Testing a local energy with a kink for a quadratic-plus-quartic potential on the line

(a) A particle on the line has H = −d²/dx² + V with V = 9x⁴ − x²/4 (ħ²/2m = 1). E₀ is its lowest energy. It is claimed that ξ = exp(|x|/4 − 7x²/6 − 2|x|³/9) has Hξ/ξ ≥ C = 9/4 for x ≠ 0, and hence that E₀ ≥ C. Check the argument and its conclusion.
(b) As in (a), with V = 9x⁴ − x²/2 and C = 13/6.
(c) As in (a), with V = 9x⁴ − 9x², ξ = exp(|x|/4 − 2|x|³/3) and C = −1/16.

Bounds are rounded outwards (lower ones down, upper ones up), and energy variances are rounded up. Gaps and percentages come from the rounded numbers as printed.

(a) The ground state has no node, so work among even states. By symmetry all formulas are written for x > 0.

With W = −ξ′/ξ = 2x²/3 + 7x/3 − 1/4 and U = V + W′ − W²,
  W′ = 4x/3 + 7/3 and W² = 4x⁴/9 + 28x³/9 + 46x²/9 − 7x/6 + 1/16
  U = 77x⁴/9 − 28x³/9 − 193x²/36 + 5x/2 + 109/48
  U − 9/4 = 77x⁴/9 − 28x³/9 − 193x²/36 + 5x/2 + 1/48 = (x − 3/5)²(77x²/9 + 4625x/648 + 25/432) + 59x³/3240 + 79x²/1200 ≥ 0
so the premise is right. But W jumps from 1/4 to −1/4 at the origin, which adds −(1/2)δ(x) to U. The argument proves only H + (1/2)δ(x) ≥ 9/4.

The state ψ = e^(−ax²/2) has ⟨xⁿ⁺²⟩/⟨xⁿ⟩ = (n + 1)/(2a), and kinetic energy a/2. So ⟨H⟩ = a/2 + 27/(4a²) − 1/(8a), which has a minimum near a = 2.97, and a = 3 gives E₀ ≤ 3/2 + 3/4 − 1/24 = 53/24 < 2.209. That is less than C, so the conclusion is false.

A valid lower bound. For real W(x), integrating ‖ψ′ + Wψ‖² by parts gives H = A†A + U, with A = d/dx + W and U = V + W′ − W² (W(0) = 0 leaves no boundary term). As A†A ≥ 0, E₀ ≥ inf U, and a number lies under U if the difference can be written with no negative term. With W = bx² + ax, U = (9 − b²)x⁴ − 2abx³ − (a² + 1/4)x² + 2bx + a, and inf U is largest near a = 1.92 and b = 1.08. For W = 9x²/8 + 15x/8,
  W′ = 9x/4 + 15/8 and W² = 81x⁴/64 + 135x³/32 + 225x²/64
  U = 495x⁴/64 − 135x³/32 − 241x²/64 + 9x/4 + 15/8
  U − 15/8 = 495x⁴/64 − 135x³/32 − 241x²/64 + 9x/4 = (495/64)x²(x − 2/3)² + (195/32)x(x − 3/5)² + 7x²/64 + 9x/160 ≥ 0
so E₀ ≥ 15/8 = 1.875.

So 1.875 ≤ E₀ ≤ 2.209, a gap of 15% of the zero-point energy (2.16). Numerically (uncertified) E₀ ≈ 2.1619. On the same scale the lower bound misses it by 13%, and the upper by 2.2%. C = 2.25 lies above the numerical E₀ by 4.1% of that scale.

(b) With W = −ξ′/ξ = 2x²/3 + 7x/3 − 1/4 and U = V + W′ − W²,
  W′ = 4x/3 + 7/3 and W² = 4x⁴/9 + 28x³/9 + 46x²/9 − 7x/6 + 1/16
  U = 77x⁴/9 − 28x³/9 − 101x²/18 + 5x/2 + 109/48
  U − 13/6 = 77x⁴/9 − 28x³/9 − 101x²/18 + 5x/2 + 5/48 = (x − 5/8)²(77x²/9 + 91x/12 + 217/3264) + (125/272)(x − 33/80)² ≥ 0
so the premise is right. But W jumps from 1/4 to −1/4 at the origin, which adds −(1/2)δ(x) to U. The argument proves only H + (1/2)δ(x) ≥ 13/6.

The state ψ = e^(−ax²/2) has ⟨xⁿ⁺²⟩/⟨xⁿ⟩ = (n + 1)/(2a), and kinetic energy a/2. So ⟨H⟩ = a/2 + 27/(4a²) − 1/(4a), which has a minimum near a = 2.94, and a = 35/12 gives E₀ ≤ 35/24 + 972/1225 − 3/35 = 63683/29400 < 2.16609. That is less than C, so the conclusion is false.

A valid lower bound. With W = bx² + ax, U = (9 − b²)x⁴ − 2abx³ − (a² + 1/2)x² + 2bx + a, and inf U is largest near a = 1.87 and b = 1.10. For W = 4x²/3 + 11x/6,
  W′ = 8x/3 + 11/6 and W² = 16x⁴/9 + 44x³/9 + 121x²/36
  U = 65x⁴/9 − 44x³/9 − 139x²/36 + 8x/3 + 11/6
  U − 11/6 = 65x⁴/9 − 44x³/9 − 139x²/36 + 8x/3 = (65/9)x²(x − 2/3)² + (128/27)x(x − 3/4)² + 13x²/324 ≥ 0
so E₀ ≥ 11/6 > 1.83333.

So 1.83333 ≤ E₀ ≤ 2.16609, a gap of 16% of the zero-point energy (2.12). Numerically (uncertified) E₀ ≈ 2.117645. On the same scale the lower bound misses it by 13%, and the upper by 2.3%. C ≈ 2.166667 lies above the numerical E₀ by 2.3% of that scale.

(c) With W = −ξ′/ξ = 2x² − 1/4 and U = V + W′ − W²,
  W′ = 4x and W² = 4x⁴ − x² + 1/16
  U = 5x⁴ − 8x² + 4x − 1/16
  U + 1/16 = 5x⁴ − 8x² + 4x = x(x − 2/3)²(5x + 11/3) + 3x(x − 8/9)² ≥ 0
so the premise is right. But W jumps from 1/4 to −1/4 at the origin, which adds −(1/2)δ(x) to U. The argument proves only H + (1/2)δ(x) ≥ −1/16.

Let E₁ be the next level in this sector. The harmonic potential V₀ = 9x² has levels eₙ = 3(4n + 1). Since
  V − V₀ + 9 = 9x⁴ − 18x² + 9 = 9(x² − 1)² ≥ 0
min–max gives E₁ ≥ 15 − 9 = 6. If E₁ ≥ ρ, then (H − E₀)(H − ρ) ≥ 0, so a state of mean energy η < ρ and variance σ² gives Temple's bounds η − σ²/(ρ − η) ≤ E₀ ≤ η.

For ψ = (1 + 4x²/3 − x⁴/3)φ with φ = e^(−3x²/2), Hψ = (−3x⁸ + 18x⁶ − 24x⁴ + 6x² + 1/3)φ. Averaging over the normalized φ², ⟨xⁿ⁺²⟩/⟨xⁿ⟩ = (n + 1)/6, so ⟨x²⟩ = 1/6, ⟨x⁴⟩ = 1/12, ⟨x⁶⟩ = 5/72, ⟨x⁸⟩ = 35/432, ⟨x¹⁰⟩ = 35/288, ⟨x¹²⟩ = 385/1728, ⟨x¹⁴⟩ = 5005/10368 and ⟨x¹⁶⟩ = 25025/20736. Then
  ‖ψ‖² = ⟨x⁸/9 − 8x⁶/9 + 10x⁴/9 + 8x²/3 + 1⟩ = 35/3888 − 5/81 + 5/54 + 4/9 + 1 = 5771/3888
  (ψ, Hψ) = ⟨x¹² − 10x¹⁰ + 29x⁸ − 16x⁶ − 145x⁴/9 + 58x²/9 + 1/3⟩ = 385/1728 − 175/144 + 1015/432 − 10/9 − 145/108 + 29/27 + 1/3 = 179/576
  ‖Hψ‖² = ⟨9x¹⁶ − 108x¹⁴ + 468x¹² − 900x¹⁰ + 790x⁸ − 276x⁶ + 20x⁴ + 4x² + 1/9⟩ = 25025/2304 − 5005/96 + 5005/48 − 875/8 + 13825/216 − 115/6 + 5/3 + 2/3 + 1/9 = 6251/6912
so η = (179/576)/(5771/3888) = 4833/23084 and σ² = (6251/6912)/(5771/3888) − (4833/23084)² < 0.566. Thus E₀ ≥ 4833/23084 − 0.566/(6 − 4833/23084) > 0.111. That exceeds C, so the conclusion happens to be true.

So 0.111 ≤ E₀ ≤ 0.210, a gap of 4.1% of the zero-point energy (2.43). Numerically (uncertified) E₀ ≈ 0.1846. On the same scale the lower bound misses it by 3.0%, and the upper by 1.0%. C = −0.0625 lies below the numerical E₀ by 10% of that scale.